A semiclassical series with a proved remainder for a deep well in hyperbolic space

(a) A particle in two-dimensional hyperbolic space of curvature −1 has H = −∇² + V with V = g²F² and F = (2 cosh²r + 3) tanh r (ħ²/2m = 1), where r is the distance from a fixed point. E₀ is its lowest energy. Enclose E₀ for every g > 0.
(b) As in (a), with F = (4 cosh²r + 3) tanh r.

Bounds are rounded outwards (lower ones down, upper ones up). Percentage gaps come from the rounded numbers as printed.

(a) The ground state has no node, so work among radial states. Here ∇²ψ = ψ″ + ψ′ coth r, with weight sinh r. Put y = sech²r ∈ (0, 1], so that y′ = −2y tanh r, tanh²r = 1 − y.

If exp(−∫W) decays, E₀ lies between the extremes of the local energy U = V + div W − W², where div W = W′ + W coth r. With W = gF + W₁, U = g(div F − 2FW₁) + A, where A = div W₁ − W₁². F grows while the corrections stay bounded, so the decay is assured.

Here div F = 6/y + 1 + 3y, which is 10 where F = 0. W₁ = −(3(y − 2)/(2(2 + 3y))) tanh r makes the bracket equal to that everywhere, and A = −3(4 − 72y + 45y² + 3y³)/(4(2 + 3y)²). Now
  (2 + 3y)²(A + 3/4) = 63y − 27y² − 9y³/4 = y(1 − y)(117/4 + 9y/4) + 135y/4 ≥ 0
  (2 + 3y)²(4/3 − A) = 25/3 − 38y + 183y²/4 + 9y³/4 = (1083/25)(y − 25/57)² + 243y²/100 + 9y³/4 ≥ 0
so 10g − 3/4 ≤ E₀ ≤ 10g + 4/3.

At three couplings, the last bounds on E₀ and their gap as a share of the energy itself are
g | lower | upper | numerical (uncertified) | gap
1/2 | 4.25 | 6.34 | 5.92 | 35%
2 | 19.25 | 21.34 | 20.73 | 10%
8 | 79.25 | 81.34 | 80.64 | 2.6%

(b) Here div F = 12/y − 1 + 3y, which is 14 where F = 0. W₁ = −(3(y − 4)/(2(4 + 3y))) tanh r makes the bracket equal to that everywhere, and A = −3(16 − 184y + 81y² + 3y³)/(4(4 + 3y)²). Now
  (4 + 3y)²(A + 3/4) = 156y − 54y² − 9y³/4 = y(1 − y)(225/4 + 9y/4) + 399y/4 ≥ 0
  (4 + 3y)²(3/2 − A) = 36 − 102y + 297y²/4 + 9y³/4 = (y − 2/3)²(309/4 + 9y/4) + 5/3 ≥ 0
so 14g − 3/4 ≤ E₀ ≤ 14g + 3/2.

At three couplings, the last bounds on E₀ and their gap as a share of the energy itself are
g | lower | upper | numerical (uncertified) | gap
1/4 | 2.75 | 5.00 | 4.88 | 46%
1 | 13.25 | 15.50 | 15.36 | 15%
4 | 55.25 | 57.50 | 57.31 | 3.9%